Driven Jaynes–Cummings model with a Stark term: lowest level of a sector

A doublet (σz = ±1, σ₊ = σ₋† = |↑⟩⟨↓|) couples to an untruncated oscillator a. In units of a's quantum,
H = a†a + 0.25σz + 0.1σz a†a + 0.4(aσ₊ + a†σ₋) + 1.5(σ₊ + σ₋).
Enclose the lowest energy E among the states that H connects to |0,↓⟩ (no quanta).

Bounds are rounded outwards (lower ones down, upper ones up). Gaps, misses and percentage errors come from the printed numbers.

aσ₊ annihilates |0,↓⟩, and σ₊ and a†σ₋ alternately generate |0,↓⟩, |0,↑⟩, |1,↓⟩, |1,↑⟩, |2,↓⟩, …. In this chain d(n) = ⟨n|H|n⟩ and β(n) = ⟨n−1|H|n⟩², counting sites from 0.
|j,↓⟩: d(2j) = j − 0.25 − 0.1j = 0.9j − 0.25, β(2j) = 0.16j.
|j,↑⟩: d(2j+1) = j + 0.25 + 0.1j = 1.1j + 0.25, β(2j+1) = 2.25.
Thus d = −0.25, 0.25, 0.65, 1.35, 1.55, 2.45, 2.45, 3.55, … and β = 0, 2.25, 0.16, 2.25, 0.32, 2.25, 0.48, 2.25, ….

For any weight q > 0, a link can lower the energy by at most qψ(n)² + (β/q)ψ(n−1)², by a completed square. So H ≥ diag R, with R(n) = d(n) − q(n) − β(n+1)/q(n+1) and q(0) = 0. The weights q(2j) = 0.4j and q(2j+1) = 1.5 give
R(2j) = 0.9j − 0.25 − 0.4j − 1.5 = 0.5j − 1.75,
R(2j+1) = 1.1j + 0.25 − 1.5 − 0.4 = 1.1j − 1.65.
So R = −1.75, −1.65, −1.25, −0.55, −0.75, … and E ≥ R(0) = −1.75.

Now keep sites 0 to 5 exact. For the tail, q(2j) = 0.8j and q(2j+1) = 2.5 give
R(2j) = 0.9j − 0.25 − 0.8j − 0.9 = 0.1j − 1.15,
R(2j+1) = 1.1j + 0.25 − 2.5 − 0.2 = 1.1j − 2.45.
Beyond site 5, R(n) ≥ R(6) = −0.85 ≥ x = −1.57, so there the pivots of H − x, eliminated inwards by p(n) = d(n) − x − β(n+1)/p(n+1), are at least q(n). From q(6) = 2.4, rounding down:
p(5): 4.02 − 0.48/2.4 → 3.82
p(4): 3.12 − 2.25/3.82 → 2.53
p(3): 2.92 − 0.32/2.53 → 2.793
p(2): 2.22 − 2.25/2.793 → 1.414
p(1): 1.82 − 0.16/1.414 → 1.706
p(0): 1.32 − 2.25/1.706 → 0.001
All are positive, so E ≥ −1.57. The state ψ = (50, −44, 12, −7, 1, −1) has Σψ² = 4631 and Σdψ² = −625 + 484 + 93.6 + 66.15 + 1.55 + 2.45 = 22.75, and the links subtract 2(2200√2.25 + 528√0.16 + 84√2.25 + 7√0.32 + 1√2.25) ≥ 7285.3, so ⟨H⟩ ≤ (22.75 − 7285.3)/4631 ≤ −1.568.

The coupling lowers the level by S = d(0) − E ≈ 1.32. Each row is a separate certificate, whose pivots keep more digits than the worked ones.
last site kept | lower (pivots) | upper (chain cut there) | gap/S | time
1 | −1.608 | −1.520 | 0.067 | 2 ms
2 | −1.573 | −1.551 | 0.017 | 2 ms
3 | −1.5698 | −1.5678 | 0.0015 | 3 ms
4 | −1.56920 | −1.56879 | 3.1e-4 | 3 ms
6 | −1.5690176 | −1.5690150 | 2.0e-6 | 3 ms
7 | −1.569016155 | −1.569016106 | 3.7e-8 | 3 ms

The bound −1.75 misses by 14% of S, of which 39% is ⟨R⟩ − R(0) and 61% the dropped squares. Uncertified, ⟨a†a⟩ ≈ 0.0441 and ⟨σz⟩ ≈ −0.146.

Second-order perturbation theory about site 0 gives −0.25 − 2.25/0.5 ≈ −4.750, which is too low by 241% of S. Fourth order adds (2.25/0.5²)(2.25/0.5 − 0.16/0.9) ≈ 38.900, and the sum, 34.150, is too high by 2706% of S.

With the couplings scaled by λ, new round weights, and the miss and S taken from each row's upper bound:
λ | bound from the least R | E | its miss/S
0.25 | −0.4750 | [−0.4529, −0.4528] | 11%
0.5 | −0.8125 | [−0.8023, −0.8022] | 1.9%
1.5 | −2.500 | [−2.370, −2.369] | 6.2%
2 | −3.550 | [−3.194, −3.193] | 12%
3 | −5.850 | [−4.905, −4.904] | 20%